The best order of 6 unequal line charges in a quartic well

6 classical particles move on the x axis: 3 of kind A (charge q = 1, trap energy 0.25x⁴), 2 of kind B (charge q = 2, trap energy 0.5x⁴) and 1 of kind C (charge q = 6, trap energy 1.5x⁴). A pair at distance r adds −qq′ ln r. Find the order in the ground state, and enclose its energy E₀.

Bounds, including the cost of other orders, are rounded outwards (lower ones down, upper ones up), and the closest rival's energy down and its slack up. Percentages come from the printed bounds.

In a fixed order each pair energy is convex in x′ − x, so it lies above its tangent at trial positions, a constant force qq′/r. The particles then decouple. With G the net force on one from the others, minimizing qx⁴/4 − Gx gives E ≥ E_trial − Σ [qx⁴/4 − Gx + ¾(G⁴/q)^(1/3)] for that whole order. Take BBAAAC at −1.91, −1.31, −0.76, −0.28, 0.26, 1.47. For each later particle, a row gives the distance, the pair energy and the force on that particle.
B₁ | 0.6, 2.0433, 6.667 | 1.15, −0.2795, 1.739 | 1.63, −0.9772, 1.227 | 2.17, −1.5495, 0.922 | 3.38, −14.6145, 3.55
B₂ | 0.55, 1.1957, 3.636 | 1.03, −0.0591, 1.942 | 1.57, −0.9022, 1.274 | 2.78, −12.2694, 4.317
A₃ | 0.48, 0.734, 2.083 | 1.02, −0.0198, 0.98 | 2.23, −4.812, 2.691
A₄ | 0.54, 0.6162, 1.852 | 1.75, −3.3577, 3.429
A₅ | 1.21, −1.1437, 4.959
particle | G | qx³ | slack
B₁ | −14.105 | −13.936 | 0.00065
B₂ | −4.502 | −4.496 | 1.6×10⁻⁶
A₃ | −0.379 | −0.439 | 0.0011
A₄ | −0.029 | −0.022 | 9.9×10⁻⁵
A₅ | 0.069 | 0.018 | 0.0044
C₆ | 18.946 | 19.059 | 0.00016
The rows' pair energies sum to −15.3774 − 12.035 − 4.0978 − 2.7415 − 1.1437, and the trap adds 15.2171. The minimum for BBAAAC is therefore in [−20.1848, −20.1782].

trial for BBAAAC | lower | upper | gap/(Σ_pairs qq′)
equal spacing 0.7 from −2.15, matched to the equilibrium | −31 | −17 | 23%
equilibrium rounded to 0.1 | −21.07 | −20.12 | 1.6%
equilibrium rounded to 0.01 | −20.1848 | −20.1782 | 0.011%
equilibrium rounded to 0.001 | −20.179059 | −20.179023 | 5.9×10⁻⁵%
Here Σ_pairs qq′ = 61.

The closest rival, BABAAC, taken at −1.92, −1.46, −0.95, −0.3, 0.26, 1.47, has the unbalanced forces −0.008, 0.047, 0.072, 0.025, −0.039, −0.164, so it can't go below its energy less its slack, −20.062 − 0.014 = −20.076. Certifying all 30 orders (up to reflection) at their equilibria, in interval arithmetic, took 0.05 s. The table has the lowest 14 and the highest two.
rank | order | spacings | E, at least
1 | BBAAAC | 0.60, 0.55, 0.48, 0.54, 1.20 | −20.179026
2 | BABAAC | 0.46, 0.51, 0.65, 0.55, 1.21 | −20.063
3 | ABBAAC | 0.46, 0.65, 0.65, 0.56, 1.21 | −20.056
4 | ABABAC | 0.46, 0.50, 0.59, 0.76, 1.23 | −19.906
5 | BAABAC | 0.46, 0.36, 0.58, 0.76, 1.23 | −19.902
6 | AABBAC | 0.33, 0.46, 0.75, 0.77, 1.23 | −19.811
7 | ABAABC | 0.46, 0.49, 0.42, 0.69, 1.47 | −19.761
8 | BAAABC | 0.46, 0.36, 0.41, 0.69, 1.47 | −19.755
9 | AABABC | 0.33, 0.46, 0.57, 0.70, 1.48 | −19.676
10 | AAABBC | 0.33, 0.33, 0.51, 0.89, 1.49 | −19.525
11 | ACAABB | 0.88, 1.35, 0.52, 0.58, 0.62 | −18.81
12 | ACABAB | 0.89, 1.37, 0.71, 0.53, 0.47 | −18.68
13 | ABBACA | 0.47, 0.67, 0.71, 1.37, 0.89 | −18.67
14 | ACBAAB | 0.89, 1.62, 0.61, 0.37, 0.47 | −18.48
29 | AAACBB | 0.34, 0.35, 1.08, 1.54, 0.65 | −15.29
30 | AABCBA | 0.35, 0.50, 1.54, 1.25, 0.48 | −15.27
The first equilibrium's energy is at most −20.179025. So −20.179026 ≤ E₀ ≤ −20.179025, and the ground state is BBAAAC. Any inequivalent order costs at least 0.11 more, about 0.18% of Σ_pairs qq′.